Ground-state bootstrap of three planar rotors with cosine coupling

The angles φⱼ have period 2π, and nⱼ = −i ∂/∂φⱼ has no cut-off. H = n₁² + n₂² + n₃² + V, with
  V = −4 cos φ₁ − 4 cos φ₂ − 4 cos φ₃ − 2 cos(φ₁ − φ₃) − 4 cos(φ₁ − φ₂) − 4 cos(φ₂ − φ₃).
Bound the ground energy E₀ on both sides.

Bounds, including derived ones, are rounded outwards (lower ones down, upper ones up). Gaps and growth factors come from the printed numbers.

The ground state is invariant under (φ₁, φ₂, φ₃) → (−φ₁, −φ₂, −φ₃) and (φ₁, φ₃) → (φ₃, φ₁). For an angle θ, write i[H, θ] = 2κm with [θ, m] = i, and V′ = i[m, V]. The stationarity of m sin tθ is the recursion 2κt⟨m cos tθ m⟩ = ⟨V′ sin tθ⟩ − ½κt³⟨cos tθ⟩. For instance, at t = 1:
  θ = φ₁: κ = 1, m = n₁, V′ = 4 sin φ₁ + 2 sin(φ₁ − φ₃) + 4 sin(φ₁ − φ₂)
    ⟨m cos θ m⟩ = 1 − 0.25⟨cos φ₁⟩ + ⟨cos φ₂⟩ + 0.5⟨cos φ₃⟩ − ⟨cos 2φ₁⟩ − 0.5⟨cos(2φ₁ − φ₃)⟩ − ⟨cos(2φ₁ − φ₂)⟩
  θ = φ₁ − φ₃: κ = 2, m = 0.5n₁ − 0.5n₃, V′ = 2 sin φ₁ − 2 sin φ₃ + 2 sin(φ₁ − φ₃) + 2 sin(φ₁ − φ₂) + 2 sin(φ₂ − φ₃)
    ⟨m cos θ m⟩ = 0.25 + 0.25⟨cos φ₁⟩ + 0.25⟨cos φ₃⟩ − 0.25⟨cos(φ₁ − φ₃)⟩ + 0.25⟨cos(φ₁ − φ₂)⟩ + 0.25⟨cos(φ₂ − φ₃)⟩ − 0.25⟨cos(2φ₁ − φ₃)⟩ − 0.25⟨cos(φ₁ − 2φ₃)⟩ − 0.25⟨cos(2φ₁ − 2φ₃)⟩ − 0.25⟨cos(2φ₁ − φ₂ − φ₃)⟩ − 0.25⟨cos(φ₁ + φ₂ − 2φ₃)⟩

For a real periodic F, H is the local energy ε = (H exp F)/exp F plus a positive form in the operators ∂ⱼ − ∂ⱼF. Take
  F = 1.3 cos φ₁ + 1.3 cos φ₂ + 1.3 cos φ₃ + 0.3 cos(φ₁ − φ₃) + 0.5 cos(φ₁ − φ₂) + 0.5 cos(φ₂ − φ₃)
  ∂₁F = −1.3 sin φ₁ − 0.3 sin(φ₁ − φ₃) − 0.5 sin(φ₁ − φ₂)
  ∂₂F = −1.3 sin φ₂ + 0.5 sin(φ₁ − φ₂) − 0.5 sin(φ₂ − φ₃)
  ∂₃F = −1.3 sin φ₃ + 0.3 sin(φ₁ − φ₃) + 0.5 sin(φ₂ − φ₃)
  ε = −3.125 − 3.74 cos φ₁ − 4 cos φ₂ − 3.74 cos φ₃ + 0.845 cos 2φ₁ − 1.65 cos(φ₁ − φ₃) − 3.15 cos(φ₁ − φ₂) + 0.845 cos 2φ₂ − 3.15 cos(φ₂ − φ₃) + 0.845 cos 2φ₃ + 0.39 cos(2φ₁ − φ₃) + 0.65 cos(2φ₁ − φ₂) + 0.39 cos(φ₁ − 2φ₃) + 0.65 cos(φ₁ − 2φ₂) + 0.65 cos(2φ₂ − φ₃) + 0.65 cos(φ₂ − 2φ₃) + 0.09 cos(2φ₁ − 2φ₃) + 0.15 cos(2φ₁ − φ₂ − φ₃) + 0.25 cos(2φ₁ − 2φ₂) + 0.15 cos(φ₁ + φ₂ − 2φ₃) + 0.25 cos(φ₁ − 2φ₂ + φ₃) + 0.25 cos(2φ₂ − 2φ₃)
A sum of squares proves ε ≥ −16.09, so E₀ ≥ −16.09.

At level L, an operator O combines products of up to L of V's exponentials, and of up to L − 1 with one nⱼ. Every state has ⟨O†O⟩ ≥ 0, and the ground state is stationary and has ⟨O†[H, O]⟩ ≥ 0 too. The least and greatest ⟨H⟩ that they allow bound E₀, by exactly checked semidefinite duals. The gap is from the lower bound to the best trial energy, relative to the zero-point energy, E₀ − min V ≈ 6.42.

L | operators | lower, from ⟨O†O⟩ alone | lower | upper | gap | seconds
1 | 16 | −15.96 | −15.92 | none | 0.052 | 0.1
2 | 94 | −15.5944 | −15.5859 | −14.70 | 2.2×10⁻⁴ | 5

Trial states give E₀ ≤ −15.39 (a product state) and E₀ ≤ −15.5845 (all |nⱼ| ≤ 9). With constraints left out at level 2:

restriction | lower | distance from the best trial energy grows by
only multiples of one term's angle | −15.5871 | ×1.9
⟨O†[H, O]⟩ ≥ 0 only at level 1, stationarity kept | −15.5938 | ×6.6
no new operator uses φ₁ or φ₃ | −15.5894 | ×3.5
no new operator uses φ₁ − φ₃ | −15.5862 | ×1.2
no new operator uses φ₁ − φ₂ or φ₂ − φ₃ | −15.5871 | ×1.9

The constraints bound other means too. The last two columns are uncertified.

mean of | certified at level 2, with ⟨H⟩ ≤ the trial energy | an optimum of ⟨O†O⟩ ≥ 0 at level 1 | product state
cos(φ₁ − φ₂) | [0.81750, 0.81783] | 0.82 | 0.79
cos(φ₁ − φ₃) | [0.79903, 0.79948] | 0.80 | 0.78
cos φ₁ | [0.87334, 0.87362] | 0.87 | 0.88
cos φ₂ | [0.88007, 0.88039] | 0.88 | 0.89
n₁² | [0.9910, 0.9929] | 0.87 | 1.02
n₁n₂ | [−0.20925, −0.20857] | −0.19 | 0 within 10⁻⁴

O = −sin φ₁ − sin φ₂ − sin φ₃ has zero mean, ⟨O[H, O]⟩ ≤ 2.385 and ⟨O²⟩ ≥ 0.874, so E₁ − E₀ ≤ 2.729 (diagonalization gives 2.643). The harmonic approximation min V + ½Σω, with min V ≈ −22 and ω ≈ 2.83, 4.90, 5.66, gives −15.305, which is provably too high.